⁴⁴Sc in the d3/2–f7/2 shell model with pairing and quadrupole forces, spin 2

⁴⁴Sc is modelled as five protons and seven neutrons outside an inert ³²S core, in the finite basis of the orbits 0d3/2 and 0f7/2 at ε = 0 and 2.9 MeV. They interact only through isovector pairing of time-reversed states, with G = 0.3 MeV (so that a J = 0 pair in one orbit gains (j + ½)G), and the force −0.15 MeV·(r₁r₂/b²)² P₂(cos θ₁₂) between distinct nucleons, for oscillator orbitals of length b. Bound E, the lowest of the 3,973 levels with spin I = 2 and either parity.

Bounds are rounded outwards (lower ones down, upper ones up). Gaps come from the printed numbers.

Diagonal elements of the interaction V, in MeV:
d3/2–d3/2, J = 0…3: −0.97, −0.07, 0.22, −0.07
d3/2–f7/2, J = 2…5: −0.34, 0.11, 0.29, −0.16 (T = 0) and −0.34, 0.11, 0.29, −0.16 (T = 1)
f7/2–f7/2, J = 0…7: −1.92, −0.59, −0.34, −0.03, 0.24, 0.38, 0.24, −0.34
Between J = 0 pairs in d3/2, f7/2, V ≈ [−0.97, −0.85; −0.85, −1.92].

Average over all determinants of protons (d3/2)⁴ (f7/2)¹, neutrons (d3/2)⁴ (f7/2)³. Pair counts times means of the unrounded V, isospin 0 then 1, are 10·(−0.0735) + 18·0.0225 for d3/2–d3/2 and 1.6875·(−0.0804) + 4.3125·0.0605 for f7/2–f7/2, with a mean of 0 for the other 32 pairs. With Σε = 11.6, this centroid, taken without regard to spin, is 11.40.

H is the sum over 66 pairs of V + (ε₁ + ε₂)/11, whose lowest eigenvalues, with their (J, T), are at least −2.057 (0⁺, 1), −0.307 (0⁺, 1), −0.074 (1⁺, 0), −0.074 (2⁻, 0) and −0.074 (2⁻, 1). So E ≥ 66·(−2.057) ≥ −135.77. By Yang's bound one pair state holds at most 12·14/(2·24) = 7/2 pairs, so filling the multiplets gives E ≥ (21/2)·(−2.057) + (21/2)·(−0.307) + (21/2)·(−0.074) + (35/2)·(−0.074) + 17·(−0.074) ≥ −28.16.

Minimizing ⟨H⟩ over two-body density matrices that obey necessary conditions gives a lower bound. Coupled to good angular momentum, the matrix has 24 entries, with ⟨I²⟩ = 6 (which fixes the spin only on average) and ⟨T²⟩ ≥ 2. D, Q and G require ⟨O†O⟩ ≥ 0 for O = aa, a†a† and a†a, and T1 and T2 require ⟨O†O + OO†⟩ ≥ 0 for a†a†a† and a†a†a, in blocks labelled by the rank, parity and isospin of O. Where a row's optimum clearly violates a block not yet imposed, one is named. The last row gives up isospin averaging, to fix exactly Z = 5 valence protons.
conditions | blocks, largest size | E ≥ | gap | violated eigenvalue | time
D | 16, 2 | −77.88 | 3457% | G(1⁺, 0): −8.1 | 20 ms
DQ | 32, 2 | −68.92 | 3100% | G(1⁺, 0): −4.0 | 30 ms
DG | 40, 2 | 4.75 | 165% | Q(4⁻, 0): −0.064 | 30 ms
DQG | 56, 2 | 4.81 | 163% | T2(3/2⁻, 1/2): −0.15 | 50 ms
+T1 | 89, 7 | 5.04 | 153% | T2(3/2⁻, 1/2): −0.11 | 0.1 s
+T2 | 128, 20 | 6.42 | 98% | – | 0.3 s
+sharp Z | 142, 40 | 6.67 | 88% | – | 1 s
From above, diagonalization in the better parity sector (22,724 states, 2 s) gives 8.89. So 6.67 ≤ E ≤ 8.89 MeV, with the lower bound from the +sharp Z row, whose own certificate isn't printed. Gaps to that upper bound are shares of 2.51 MeV, the trial state's gain below the centroid.

In the trial state, the DQG certificate's squares make up its gap of 4.08 MeV (G 90%, D 9%, Q 1%). Of its 24 G blocks, these matter most. Listed, from unrounded values, are the lowest eigenvalue at the DQ optimum, the MeV lost if the block is dropped, its squares' value in the trial state, and the main transitions in its leading square.
block | eigenvalue | loss | value | transitions
(3⁺, 0) | −3.95 | 3.3 | 0.82 | 71% f7/2→f7/2, 29% d3/2→d3/2
(2⁻, 0) | −3.25 | 1.2 | 0.04 | 98% f7/2→d3/2
(2⁻, 1) | −0.75 | 1.0 | 0.05 | 100% f7/2→d3/2
(4⁻, 0) | −2.77 | 0.99 | 0.45 | 73% f7/2→d3/2, 27% d3/2→f7/2
(5⁺, 0) | −1.82 | 0.93 | 0.54 | 100% f7/2→f7/2
(1⁺, 1) | −2.23 | 0.80 | 0.86 | 99% f7/2→f7/2
(3⁻, 0) | −2.90 | 0.73 | 0.25 | 78% f7/2→d3/2, 22% d3/2→f7/2
(0⁺, 1) | −1.19 | 0.48 | 0.24 | 70% f7/2→f7/2, 30% d3/2→d3/2

The orbits' occupations (uncertified), and the number of pairs in the fullest J = 0 isotriplet:
optimum | d3/2 | f7/2 | pairs
DQ | 4.00 | 8.00 | 36.56
DQG | 5.94 | 6.06 | 3.94
+T1 | 6.52 | 5.48 | 3.69
+T2 | 7.47 | 4.53 | 3.27
diagonalization | 7.82 | 4.18 | 3.04

The lowest level of each of these spins, with the same H, has these two lower bounds and upper bound:
I | DQG | +T2, proton number fixed exactly | E ≤
0 | 4.70 | 6.52 | 8.42
1 | 4.74 | 6.56 | 9.34
2 | 4.81 | 6.67 | 8.89
3 | 4.93 | 6.85 | 9.44
4 | 5.08 | 7.08 | 9.09
5 | 5.27 | 7.38 | 9.64
6 | 5.50 | 7.74 | 8.92
These figures can't order I = 1, 2, 3, 4, 5 or 6 against I = 0.